A sum of squares for seven Pauli strings on two qubits

Each site has a spin ½ with Pauli matrices X, Y, Z, and a string is a product of these. Enclose the lowest eigenvalue E₀ of
  (a) H = 3X₁ − 4X₂ − 3X₁X₂ + 2Z₁X₂ − 3Y₁X₂ − 4X₁Z₂ − Z₁Y₂
  (b) H = −2X₁ − X₂ + 2X₁X₂ + 2Z₁X₂ − Y₁X₂ − X₁Z₂ − Z₁Y₂
  (c) H = 2X₁ − 3X₂ − X₁X₂ + 3Z₁X₂ + Y₁X₂ − 3X₁Z₂ − Z₁Y₂

Bounds are rounded outwards (lower ones down, upper ones up). Unless stated otherwise, percentages come from the rounded numbers as printed.

(a) Giving each term its own lowest eigenvalue, E₀ ≥ −20. The aim is to write the energy as a constant plus squares A†A, whose means cannot be negative. In A†A, two strings with real coefficients leave a cross term only if they commute, and a relative factor i reverses that. Take
  A₁ = X₂ − 7X₁X₂ − Y₁X₂ + 2X₁Z₂ + 7Z₂ + (−5 − 10i)Y₂ + 3iZ₁ + 8iZ₁Z₂ − 5iX₁Y₂ + iY₁Y₂
    A₁†A₁ = 328 + 114X₁ + 10Y₁ + 80Z₁X₂ − 40Z₁Y₂ − 130X₁Z₂ − 10Y₁Z₂ − 108Y₁X₂ − 120X₁X₂ − 160X₂
Let W = A₁†A₁, and compare it with the energy term by term:
operator | coefficient in W | in 40H
X₁ | 114 | 120
X₂ | −160 | −160
X₁X₂ | −120 | −120
Z₁X₂ | 80 | 80
Y₁X₂ | −108 | −120
X₁Z₂ | −130 | −160
Z₁Y₂ | −40 | −40
Y₁ | 10 | 0
Y₁Z₂ | −10 | 0
1 | 328 | 0
So 40H = W − 328 + 6X₁ − 12Y₁X₂ − 30X₁Z₂ − 10Y₁ + 10Y₁Z₂. As ⟨W⟩ ≥ 0 and no string's mean exceeds 1 in size, E₀ ≥ (−328 − 6 − 12 − 30 − 10 − 10)/40 = −99/10 = −9.9.

For an upper bound, take the state (unnormalized, with Z = 1 on ↑):
  (1 − 2i)|↑↑⟩ + (−3 − 2i)|↑↓⟩ + (3 − i)|↓↑⟩ + 5|↓↓⟩ on sites 1 and 2, with ⟨X₁⟩ = −20/53, ⟨X₂⟩ = 32/53, ⟨X₁X₂⟩ = −4/53, ⟨X₁Z₂⟩ = 40/53, ⟨Y₁X₂⟩ = 38/53, ⟨Z₁X₂⟩ = −28/53, ⟨Z₁Y₂⟩ = −26/53
This gives ⟨H⟩ = 3·(−20/53) − 4·(32/53) − 3·(−4/53) + 2·(−28/53) − 3·(38/53) − 4·(40/53) + 26/53 = −480/53 ≤ −9.0566.

Hence −9.9 ≤ E₀ ≤ −9.0566, a gap of 9.3% of the trial energy's depth below the spectrum's mean (at 0). Numerically (uncertified) E₀ ≈ −9.1035, so the lower bound has 94% of the slack.

(b) Term by term, E₀ ≥ −10. Take
  A₁ = 3X₁Z₂ + Z₁Y₂ − 6Z₂ + 6iY₂ + 8iY₁Z₂ − 12iX₁Y₂ − 2Y₁Y₂
    A₁†A₁ = 294 − 6Y₁X₂ − 180X₁ + 180X₁X₂ − 112X₂ + 180Z₁X₂ + 24Y₁
  A₂ = 4Z₁ − 5Y₂ + 2iZ₂ + 5iX₁X₂ − 5iY₁Z₂
    A₂†A₂ = 95 − 90Z₁Y₂ − 90Y₁X₂ − 90X₁Z₂ + 20X₂ − 20Y₁
Let W = A₁†A₁ + A₂†A₂:
operator | in W | in 90H
X₁ | −180 | −180
X₂ | −112 + 20 = −92 | −90
X₁X₂ | 180 | 180
Z₁X₂ | 180 | 180
Y₁X₂ | −6 − 90 = −96 | −90
X₁Z₂ | −90 | −90
Z₁Y₂ | −90 | −90
Y₁ | 24 − 20 = 4 | 0
1 | 294 + 95 = 389 | 0
So 90H = W − 389 + 2X₂ + 6Y₁X₂ − 4Y₁. Thus E₀ ≥ (−389 − 2 − 6 − 4)/90 = −401/90 ≥ −4.4556.

For an upper bound, take the state:
  4|↑↑⟩ − 3|↑↓⟩ + 5|↓↑⟩ + |↓↓⟩ on sites 1 and 2, with ⟨X₁⟩ = 2/3, ⟨X₂⟩ = −14/51, ⟨X₁X₂⟩ = −22/51, ⟨X₁Z₂⟩ = 46/51, ⟨Y₁X₂⟩ = ⟨Z₁Y₂⟩ = 0, ⟨Z₁X₂⟩ = −2/3
This gives ⟨H⟩ = −2·(2/3) + 14/51 + 2·(−22/51) + 2·(−2/3) − 46/51 = −212/51 ≤ −4.1568.

Hence −4.4556 ≤ E₀ ≤ −4.1568, a gap of 7.2% of the trial energy's depth below the spectrum's mean (at 0). Numerically E₀ ≈ −4.2727, so the lower bound has 61% of the slack. Of the unrounded lower bound's slack in the ground state, in shares rounded to add up, the squares in turn hold 13%, 17%, and the leftover terms 70%.

(c) Term by term, E₀ ≥ −14. Take
  A₁ = 10X₁ + Y₁ − 7Z₂ − 6X₁X₂
    A₁² = 186 − 140X₁Z₂ − 120X₂ − 14Y₁Z₂
  A₂ = 2X₁Z₂ + 4Z₂ + iZ₁X₂ − iX₁Y₂ + 3iZ₁Y₂ + iY₁Y₂
    A₂†A₂ = 32 + 16X₁ − 4X₂ + 8Y₁X₂ + 24Z₁X₂ − 8Z₁Y₂ − 8X₁X₂ + 2Y₁Z₂ + 2X₁Z₂
Let W = A₁² + 6A₂†A₂:
operator | in W | in 48H
X₁ | 6·16 = 96 | 96
X₂ | −120 + 6·(−4) = −144 | −144
X₁X₂ | 6·(−8) = −48 | −48
Z₁X₂ | 6·24 = 144 | 144
Y₁X₂ | 6·8 = 48 | 48
X₁Z₂ | −140 + 6·2 = −128 | −144
Z₁Y₂ | 6·(−8) = −48 | −48
Y₁Z₂ | −14 + 6·2 = −2 | 0
1 | 186 + 6·32 = 378 | 0
So 48H = W − 378 − 16X₁Z₂ + 2Y₁Z₂. Thus E₀ ≥ (−378 − 16 − 2)/48 = −33/4 = −8.25.

For an upper bound, take the state:
  (2 + 2i)|↑↑⟩ + (−4 + i)|↑↓⟩ + (5 + 2i)|↓↑⟩ + 7|↓↓⟩ on sites 1 and 2, with ⟨X₁⟩ = −28/103, ⟨X₂⟩ = 58/103, ⟨X₁X₂⟩ = −8/103, ⟨X₁Z₂⟩ = 84/103, ⟨Y₁X₂⟩ = −54/103, ⟨Z₁X₂⟩ = −82/103, ⟨Z₁Y₂⟩ = 48/103
This gives ⟨H⟩ = 2·(−28/103) − 3·(58/103) + 8/103 + 3·(−82/103) − 54/103 − 3·(84/103) − 48/103 = −822/103 ≤ −7.9805.

Hence −8.25 ≤ E₀ ≤ −7.9805, a gap of 3.4% of the trial energy's depth below the spectrum's mean (at 0). Numerically E₀ ≈ −8.0121, so the lower bound has 88% of the slack. The squares hold 22%, 31%, and the leftover terms 47%.